Sums of squares for the gap of a 5-state chain with a matrix-product ground state

On an infinite chain with the states |0⟩, |1⟩, |2⟩, |3⟩, |4⟩, Ω has amplitudes ⋯A(s₁)A(s₂)⋯, where
A(0) = [[0,0,0], [0,0,0], [0,0,1]]
A(1) = [[0,0,0], [1,0,0], [0,−2,0]]
A(2) = [[0,1,0], [0,0,−1], [−1,0,0]]
A(3) = [[0,0,1], [0,0,0], [0,−1,0]]
A(4) = [[1,0,0], [0,1,0], [0,0,0]]
In H = Σhᵢ, each h projects 2 adjacent sites on the kernel of their density matrix in Ω. Bound the bulk gap Δ.

All bounds are rounded outwards (lower ones down, upper ones up). The percentage width comes from the printed bounds, as does the percentage after “at least”, which is rounded down.

The entries of A(s₁)A(s₂) give the 2-site states that occur in Ω:
(1,1): |21⟩ − |32⟩ + |44⟩
(1,2): |24⟩ − 2|31⟩ − |33⟩ + |42⟩
(1,3): −|22⟩ + |30⟩ + |43⟩
(2,1): |14⟩ + |22⟩ + |41⟩
(2,2): |12⟩ + 2|21⟩ + |23⟩ + |44⟩
(2,3): |13⟩ − |20⟩ − |42⟩
(3,1): −|02⟩ − 2|11⟩ − |24⟩ − |31⟩
(3,2): −2|01⟩ − |03⟩ − 2|14⟩ − |22⟩ − |34⟩
(3,3): |00⟩ + 2|12⟩ − |23⟩ + |32⟩
They span 9 of 25 dimensions. Products of length 2 span all 3×3 matrices and 3 sites have exactly 9 zero-energy states. So on any longer stretch those differ only by their end indices, and Ω is the infinite chain's only one. The range of h, split into the parts P that it does not mix, is the orthogonal complement, spanned by these orthogonal vectors (squared norms in brackets):
P₁: φ₁ = |04⟩ (1)
P₂: φ₂ = |10⟩ (1)
P₃: φ₃ = |40⟩ (1)
P₄: φ₄ = |00⟩ − |21⟩ + |23⟩ + |44⟩ (4); φ₅ = 2|00⟩ − |12⟩ + |21⟩ − |44⟩ (7); φ₆ = |00⟩ + 10|12⟩ − 3|21⟩ + 7|23⟩ − 14|32⟩ − 11|44⟩ (476)
P₅: φ₇ = |03⟩ − |34⟩ (2); φ₈ = |30⟩ − |43⟩ (2); φ₉ = |01⟩ − |03⟩ − |34⟩ (3); φ₁₀ = |14⟩ − 2|22⟩ − |30⟩ + |41⟩ − |43⟩ (8); φ₁₁ = 2|01⟩ + |03⟩ − 3|14⟩ + |34⟩ + 3|41⟩ (24)
P₆: φ₁₂ = |13⟩ + |20⟩ (2); φ₁₃ = |02⟩ − |24⟩ − |33⟩ (3); φ₁₄ = |11⟩ − |24⟩ − |31⟩ + |33⟩ (4); φ₁₅ = 2|02⟩ − |11⟩ − |13⟩ + |20⟩ + |24⟩ − |31⟩ + |33⟩ − 2|42⟩ (14); φ₁₆ = 52|02⟩ − 33|11⟩ + 30|13⟩ − 30|20⟩ + 5|24⟩ + 9|31⟩ + 47|33⟩ + 60|42⟩ (11508)

The transfer map E(X) = ΣA(s)XA(s)ᵀ is [[1,1,1], [1,1,1], [1,5,1]] on X₁₁,X₂₂,X₃₃ and [[1,−1,0], [−2,0,1], [−1,−1,0]] on X₁₂,X₂₃,X₃₁ (likewise transposed). From (x + 1)x(x − 2)²(x − 4)(x² + x + 1)² = 0 its top eigenvalue is λ = 4, with left eigenvector L = diag(1, 2, 1) and right R = diag(1, 1, 2). The next in modulus is 2, so the correlation length is 1.44.

Upper bound. Superpose, with phases zˣ = e^(ikx), the states in which site x has B in place of A, where B(0) = 0, B(1) = 4e₂₂ + e₃₃, B(2) = 2e₂₁ − 4e₃₂, B(3) = 0, B(4) = 2e₁₂ − e₂₃ − e₃₁ in matrix units eᵢⱼ. A term of H feels only the copies with B under it, and each φ contributes:
φ | N = ⟨φ|BA + zAB⟩ | tr(N†LNR)/‖φ‖²
φ₁ | −ze₃₁ | 1
φ₂ | e₃₃ | 2
φ₃ | −e₂₃ | 4
φ₄ | (2−2z)e₁₂ + 2e₂₃ + 3e₃₁ | 33/4 − 2 cos k
φ₅ | (−2+2z)e₁₂ + 4e₂₃ + (−2+4z)e₃₁ | 92/7 − (24/7) cos k
φ₆ | (−22+22z)e₁₂ + (−26+14z)e₂₃ + (13−12z)e₃₁ | 4769/476 − (1048/119) cos k
φ₇ | ze₁₁ − ze₃₃ | 3/2
φ₈ | −e₂₂ + e₃₃ | 2
φ₉ | ze₁₁ | 1/3
φ₁₀ | (2−4z)e₁₁ + (1−2z)e₂₂ + (−7+2z)e₃₃ | 17 − 10 cos k
φ₁₁ | (6−z)e₁₁ + (−6+6z)e₂₂ − 3ze₃₃ | 199/24 − (13/2) cos k
φ₁₂ | −e₃₂ | 1/2
φ₁₃ | ze₁₃ + (−2−z)e₂₁ + (4−2z)e₃₂ | 32/3 − (8/3) cos k
φ₁₄ | (2−z)e₂₁ + (2−2z)e₃₂ | 9/2 − 4 cos k
φ₁₅ | (4−2z)e₁₃ + (−4−3z)e₂₁ + (1+2z)e₃₂ | 95/14 + (10/7) cos k
φ₁₆ | (−120+4z)e₁₃ + (−62+125z)e₂₁ + (−44+10z)e₃₂ | 6.066 − (8450/2877) cos k
The sum 96.055 − 38.910 cos k, over λ²tr(LR) = 80, is the energy per site: 0.7143 at k = 0. Copies 0,1,2,3 sites apart overlap by 67/20, 11/10, 43/80, 37/128, and the Fourier sum of all overlaps is the squared norm per site, 1087/140. So Δ ≤ 0.0920. The single mode Σₓe^(ikx)(Oₓ − ⟨O⟩)Ω with O = |1⟩⟨4| and k = 0 gives 0.441. Optimizing B on 1, 2, 3 sites (36, 180, 900 parameters, 6 s) gives Δ ≤ 0.0842, 0.0645, 0.0631 at k = 0.

Lower bounds. Let εₘ be the least nonzero level of m consecutive terms with open ends. Terms more than 1 apart commute, so their products are ≥ 0, and ‖h‖ ≤ 1. Squaring the block and adding its translates, as Knabe did, then gives Δ ≥ (mεₘ − 1)/(m − 1), which no length below makes positive. More flexibly, a semidefinite program makes Σᵢⱼhᵢhⱼ/(m − |i − j|) − γΣhᵢ/m + Y⊗1 − 1⊗Y ≥ 0 on the block, where Y acts on the excited states of m − 1 terms, within each class of strings that they connect. Over all translates Y cancels and only distant products are missing, so H² ≥ γH and Δ ≥ γ.
m | largest matrix | εₘ ≥ | unknowns in Y | γ | seconds
2 | 42 | 0.0281 | 39 | fails (≈ −0.77) | 0.08
3 | 209 | 0.0650 | 2190 | 0.00717 | 6

What mattered at m = 3. Each version of that inequality is limited by a worst block state (uncertified), whose products at distance 0, 1, … add up to about the best γ, in units of its energy. With Y = 0 it has 17, 53, 30% of its energy on successive terms, whereas Y forces equal shares.
version | % of its energy in the leading parts of h | products by distance | γ
Y = 0 | P₆: 42, P₅: 26, P₄: 15, P₂: 8, the rest: 9 | 1.000, −1.415, 0.079 | none
no products beyond distance 1 | P₆: 35, P₄: 24, P₅: 23, P₂: 10, the rest: 8 | 1.000, −1.287 | none
full | P₆: 35, P₅: 24, P₄: 23, P₂: 9, the rest: 9 | 1.0000, −1.1067, 0.1138 | 0.00717
The best trial state puts 2, 11, 9, 27, 23, 28% of its energy in P₁, P₂, P₃, P₄, P₅, P₆.

So 0.00717 ≤ Δ ≤ 0.0631, a width of 89% of the upper bound. The level ε₃ exceeds Δ by at least 3.0%. A ring of 6 sites has gap 0.0616 (uncertified).